Weighted clusters for the spin-1/2 ring-exchange model on a 3/8-depleted face-centred cubic lattice, J = (1, 0.5, 0.5, 0.2), K = 0.3

Spins 1/2 sit on an infinite face-centred cubic lattice with 3/8 of its sites removed. Its 3D cell has five sites (A1, A2, B1, B2, C), and B2(0,0,−1) is B2 shifted by (0,0,−1) cells. Each cell's 16 bonds form four symmetry classes:
class 1, J₁ = 1: A1–B2, A1–B2(0,0,−1), A2–B1, A2–B1(0,0,1) (making chains)
class 2, J₂ = 0.5: A1–A2, A1–A2(1,0,0), A1–A2(0,0,−1), A1–A2(1,0,−1) (making sheets)
class 3, J₃ = 0.5: A1–B1, A1–B1(1,0,0), A2–B2, A2–B2(−1,0,0) (making chains)
class 4, J₄ = 0.2: B1–C, B1–C(1,0,0), B2–C(0,1,0), B2–C(1,1,0) (making one-dimensional strands)
H = Σ J Sᵢ·Sⱼ + K Σ R counts each bond once, with K = 0.3 and ħ = 1. Each cell has a term R on the rings A1–B1–C(1,0,0)–B1(1,0,0) and A2–B2(−1,0,0)–C(0,1,0)–B2. It is the cyclic permutation of the four spins plus its inverse. Bound the ground-state energy per site, e.

Bounds are rounded outwards (lower ones down, upper ones up). Unless stated otherwise, gaps and percentages come from the printed numbers.

Let c₁, c₂, c₃, c₄ be the means of ⟨S·S⟩ over each class and r that of ⟨R⟩ over the rings. Then e = 0.8 c₁ + 0.4 c₂ + 0.4 c₃ + 0.16 c₄ + 0.12 r. One bond has S·S = −3/4, 1/4 at total spin 0, 1, with levels −0.75, 0.25 in class 1; −0.375, 0.125 in classes 2 and 3; −0.15, 0.05 in class 4. R lies between −2 and 2. Term by term, e ≥ −(4/5) × 0.75 − (8/5) × 0.375 − (4/5) × 0.15 − (2/5) × 0.6 = −1.5600.

Any state bounds e from above. These repeat a unit along the given cell vectors, perhaps with commuting or disjoint gates on top, so that interval arithmetic can evaluate them on the infinite lattice.
optimized unit | repeated by | e ≤
ten unentangled spins | (1,0,0) (1,−2,1) (0,0,1) | −0.265 + 10⁻⁶
one 15-site cluster | (2,0,−1) (1,0,1) (1,−1,0) | −0.3626
two 10-site clusters joined by four 4-site gates | (1,0,1) (1,0,−1) (1,−2,1) | −0.3896

For Anderson's cluster bound, spread one cell's total couplings, 4 for c₁, 2 for c₂, 2 for c₃, 0.8 for c₄ and 0.6 for r, over the matching terms in a cluster, to make an operator W. Averaged over its symmetry copies, ⟨W⟩ = 5e in the ground state, so e ≥ λ/5 for its lowest eigenvalue λ. The weights can be tuned, and other terms added with weights that cancel over equivalent places, since neither changes that average. These are five of 38 clusters tried with tuned weights, each the best trade-off of bound and simplicity in its size range, except IV, picked as a weaker contrast:
I, a class-3 bond with six of its ten neighbours: A1, B1, B1(1,0,0), C(1,0,0), A1(−1,0,0), A2, A2(0,0,−1), C
II, B1 with its six neighbours and two further sites: B1, A1, A1(−1,0,0), A2, A2(0,0,−1), C, C(1,0,0), B1(1,0,0), B1(−1,0,0)
III, a class-4 bond with its eight neighbours and three further sites: B1, C, A1(−1,0,0), B1(−1,0,0), B2(0,−1,0), C(1,0,0), A1, A2, A2(0,0,−1), B2(−1,−1,0), B1(1,0,0), B2(−1,0,0), B2(−1,0,−1)
IV, a class-2 square with seven of its 17 neighbours and two further sites: A1, A2, A1(−1,0,0), A2(0,0,−1), B1, B1(0,0,1), B1(0,0,−1), B2, B2(−1,0,0), B2(0,0,−1), B2(−1,0,−1), C(0,1,0), C(0,1,−1)
V, B1 with its six neighbours and nine further sites: B1, C, C(1,0,0), B2(0,−1,0), A1, A1(−1,0,0), A2, A2(0,0,−1), B1(1,0,0), B1(−1,0,0), B2(1,−1,0), B2(−1,−1,0), B2, B2(−1,0,0), B2(0,0,−1), B2(−1,0,−1)

The table has certified lower bounds on e, with the number of free weights in brackets. The gap is from a row's best bound to the best trial state's energy, relative to 0.4196, that state's depth below the infinite-temperature energy 0.03.
cluster | sites | bonds by class | equal weights | tuned weights | added pair terms | added four-site terms | gap | seconds
I | 8 | 2+4+3+3 | −0.7379 | −0.5762 (5) | −0.5679 (8) | −0.5609 (37) | 41% | 0.3
II | 9 | 2+4+4+4 | −0.7547 | −0.5509 (2) | none free | −0.5509 (3) | 38% | 0.2
III | 13 | 4+4+6+7 | −0.6717 | −0.5353 (13) | −0.5256 (30) | not run | 32% | 8
IV | 13 | 8+4+6+4 | −0.6227 | −0.6040 (3) | −0.5910 (7) | not run | 48% | 0.9
V | 16 | 6+4+8+8 | −0.5936 | −0.5306 (6) | −0.5189 (16) | not run | 31% | 23
On V, tuned weights close 31% of the gap from −0.5936 and added pair terms 5.7%. The 9 sites of II beat the 13 of IV by 0.0401.

Number the sites of V from 1 to 16. Each row's terms share its weight evenly.
for | terms | equal weight | mean in a ground state of that W | tuned weight
c₁ | 1–7, 1–8 | 4/3 | −0.441 | 2.53
c₁ | 5–13, 5–15, 6–14, 6–16 | 8/3 | −0.380 | 1.47
c₂ | 5–7, 5–8, 6–7, 6–8 | 2 | −0.265 | 2
c₃ | 1–5, 1–6 | 0.5 | 0.120 | 1.2
c₃ | 5–9, 6–10 | 0.5 | −0.177 | 0.13
c₃ | 7–13, 7–14, 8–15, 8–16 | 1 | 0.165 | 0.67
c₄ | 1–2, 1–3 | 0.2 | −0.047 | 1.2
c₄ | 2–4, 3–4 | 0.2 | −0.156 | 0.07
c₄ | 2–10, 3–9 | 0.2 | −0.637 | −0.5
c₄ | 2–12, 3–11 | 0.2 | −0.159 | 0.03
r | 5–1–3–9, 6–10–2–1 | 0.6 | −1.289 | 0.6
Equal weights let c₃ be −0.177 on 5–9 but 0.165 on the equivalent 7–13. Tuning gives these two terms the weights 0.065 and 0.17, and both means become 0.041 in a mixture of the tuned W's lowest states. For total Sᶻ = 0, 1, 2, 3, 4, W's lowest levels are −2.6531, −2.6531, −2.6494, −2.6435, −2.6062, and no other sector goes below the least of them. With these rounded weights, interval Cholesky factorization proves W ≥ −2.6532, so e ≥ −0.5307. The table's −0.5306 comes from a separate certificate, with the weights tuned to seven decimals.

That optimum still tells apart operators that the lattice makes equivalent. Added terms equalize the sets (a), (b) and (c) in turn, each the best of up to four tried, using four of the ten further free weights.
set | added terms | mean just before its turn | weight
(a) | S·S on 1–13, 1–14, 1–15, 1–16 | 0.004 | 0.245
(a) | S·S on 9–13, 9–15, 10–14, 10–16 | −0.330 | −0.245
(b) | S·S on 1–9, 1–10 | 0.053 | −0.025
(b) | S·S on 4–11, 4–12 | 0.239 | 0.025
(b) | S·S on 13–14, 15–16 | 0.136 | 0
(c) | S·S on 2–9, 3–10 | −0.021 | 0.024
(c) | S·S on 2–11, 3–12 | −0.110 | −0.024
The eleven earlier weights are now 2.601, 1.399, 2, 1.466, −0.329, 0.863, 1.123, 0.066, −0.472, 0.083, 0.6. With this rounding, W ≥ −2.5952, so e ≥ −0.5191, a gain of 0.0116. With unrounded weights, the three steps bring 91%, 7% and 2% of the gain. The table's −0.5189 comes from a separate certificate, with all 16 free weights tuned to seven decimals.

The best lower bound is the table's entry for V with added pair terms, whose certificate isn't printed. So −0.5189 ≤ e ≤ −0.3896, which is 0.1246 to 0.2539 below the unentangled state's −0.265. Diagonalizing 20 sites with periods (2,0,0) (1,−1,0) (0,0,2) gives an uncertified −0.4461.
uncertified mean | optimum of cluster V | best trial state | difference × coefficient in e
c₁ | −0.3504 | −0.3873 | −0.0295
c₂ | −0.1904 | −0.1042 | 0.0345
c₃ | −0.0096 | 0.0452 | 0.0219
c₄ | −0.2637 | −0.2239 | 0.0064
r | −0.9692 | −0.1700 | 0.0959
The last column adds up to 0.1292, which differs from cluster V's gap of 0.1293 owing to rounding.

Retuning cluster III, without added terms, at other values of K gives these bounds, beside some of its uncertified means:
K | e ≥ | r
−0.3 | −0.5575 | 1.63
−0.1 | −0.4578 | 0.60
0.1 | −0.4635 | −0.62
0.5 | −0.6295 | −1.26
0.7 | −0.7340 | −1.35
1.1 | −0.9575 | −1.43
Used as a trial state at another K, the original ground state has energy e + (0.4 r)(K − 0.3), which can't be below that row's bound. Since e ≤ −0.3896, K = 1.1 gives r ≥ (−0.9575 + 0.3896)/0.32 ≥ −1.775 and K = −0.1 gives r ≤ (−0.4578 + 0.3896)/(−0.16) ≤ 0.427.